Quenched free energy of dimers bound cooperatively to a disordered chain

Dimers cover pairs of neighbouring sites of an infinite chain without overlapping. A step adds a site, with weight v if it is empty or u if a dimer starts there, times x if that dimer touches the one before. Steps are independently of type A with x = 1 or B with x = 2, equally likely, and u = 1 and v = 1 throughout. Bound γ = lim ⟨ln Z⟩/N = −βf per step.

Bounds are rounded outwards (lower ones down, upper ones up), and the gaps between them come from the printed numbers.

The state is the last site: empty, a dimer's start or its end. From the old state (row) to the new (column), the transfer matrices are A = [1 1 0; 0 0 1; 1 1 0] and B = [1 1 0; 0 0 1; 1 2 0].

By Jensen, averaging Z itself bounds γ from above: (1/2)A + (1/2)B = [2 2 0; 0 0 2; 2 3 0]/2 has the characteristic polynomial 2λ³ − 2λ² − 3λ + 1 and top eigenvalue (2 + √2)/2 ≈ 1.7071, so γ ≤ 0.5348. Multiplying each type's matrix by some c > 0 only adds ⟨ln c⟩ to γ, but can improve this annealed bound (Morita). Annealing shifts the types' frequencies to 0.473 and 0.527, and c = (9, 8) counters that. It gives [17 17 0; 0 0 17; 17 25 0]/2, with eigenvalue 14.4643, and subtracting (1/2) ln 9 + (1/2) ln 8 leaves γ ≤ 0.5334. Such weights on runs of 2, 3 and 4 steps give 0.533336, 0.533316 and 0.5333113. From below, ln Z is convex in the entries' logarithms, so each entry may be replaced by its geometric mean: [1 1 0; 0 0 1; 1 1.4142 0] has eigenvalue 1.69135, and γ ≥ 0.5255.

End the product of matrices with the column e = (2, 1, 2), which doesn't change γ. A step M after the k steps W multiplies Z by a weighted mean of the ratios of WMe's components to We's, whatever came earlier. So the mean logarithms of the least and greatest ratio bound γ.
k = 0: Ae = (3, 2, 3): 3/2 to 2; Be = (3, 2, 4): 3/2 to 2. So ln(3/2) ≤ γ ≤ ln 2, or 0.405 ≤ γ ≤ 0.694.
k = 1: AAe = (5, 3, 5): 3/2 to 5/3; ABe = (5, 4, 5): 5/3 to 2; BAe = (5, 3, 7): 3/2 to 7/4; BBe = (5, 4, 7): 5/3 to 2. So (1/2) ln(3/2) + (1/2) ln(5/3) ≤ γ ≤ (1/4) ln(5/3) + (1/2) ln 2 + (1/4) ln(7/4), or 0.458 ≤ γ ≤ 0.615.
k = 2: AAAe = (8, 5, 8): 8/5 to 5/3; AABe = (9, 5, 9): 5/3 to 9/5; ABAe = (8, 7, 8): 8/5 to 7/4; ABBe = (9, 7, 9): 7/4 to 9/5; BAAe = (8, 5, 11): 11/7 to 5/3; BABe = (9, 5, 13): 5/3 to 13/7; BBAe = (8, 7, 11): 11/7 to 7/4; BBBe = (9, 7, 13): 7/4 to 13/7. So 0.498 ≤ γ ≤ 0.570.
k = 3: AAAAe = (13, 8, 13): 8/5 to 13/8; AAABe = (14, 9, 14): 7/4 to 9/5; AABAe = (15, 8, 15): 8/5 to 5/3; AABBe = (16, 9, 16): 16/9 to 9/5; ABAAe = (13, 11, 13): 11/7 to 13/8; ABABe = (14, 13, 14): 7/4 to 13/7; ABBAe = (15, 11, 15): 11/7 to 5/3; ABBBe = (16, 13, 16): 16/9 to 13/7; BAAAe = (13, 8, 18): 8/5 to 18/11; BAABe = (14, 9, 19): 19/11 to 9/5; BABAe = (15, 8, 22): 8/5 to 22/13; BABBe = (16, 9, 23): 23/13 to 9/5; BBAAe = (13, 11, 18): 11/7 to 18/11; BBABe = (14, 13, 19): 19/11 to 13/7; BBBAe = (15, 11, 22): 11/7 to 22/13; BBBBe = (16, 13, 23): 23/13 to 13/7. So 0.512 ≤ γ ≤ 0.554.

Gaps are relative to the plain annealed bound's excess over the last row's midpoint, 0.0015.
k | sequences | γ ≥ | γ ≤ | gap | time
3 | 16 | 0.512 | 0.554 | 2800% | <0.01 s
4 | 32 | 0.521 | 0.545 | 1600% | <0.01 s
5 | 64 | 0.526 | 0.540 | 933% | <0.01 s
6 | 128 | 0.5294 | 0.5372 | 520% | <0.01 s
7 | 256 | 0.5311 | 0.5355 | 293% | <0.01 s
8 | 512 | 0.5320 | 0.5346 | 173% | <0.01 s
10 | 2,048 | 0.53291 | 0.53372 | 54% | 0.01 s
12 | 8,192 | 0.53318 | 0.53344 | 17% | 0.05 s
14 | 32,768 | 0.533267 | 0.533351 | 5.6% | 0.2 s
16 | 131,072 | 0.533295 | 0.533323 | 1.9% | 0.8 s
18 | 524,288 | 0.5333043 | 0.5333131 | 0.59% | 3 s

The periodic chain AB = [1 1 1; 1 2 0; 1 1 1] grows at 0.5493 per step, above γ. Long pure stretches, with eigenvalues (1 + √5)/2 and 1.8019, give 0.5350, above γ.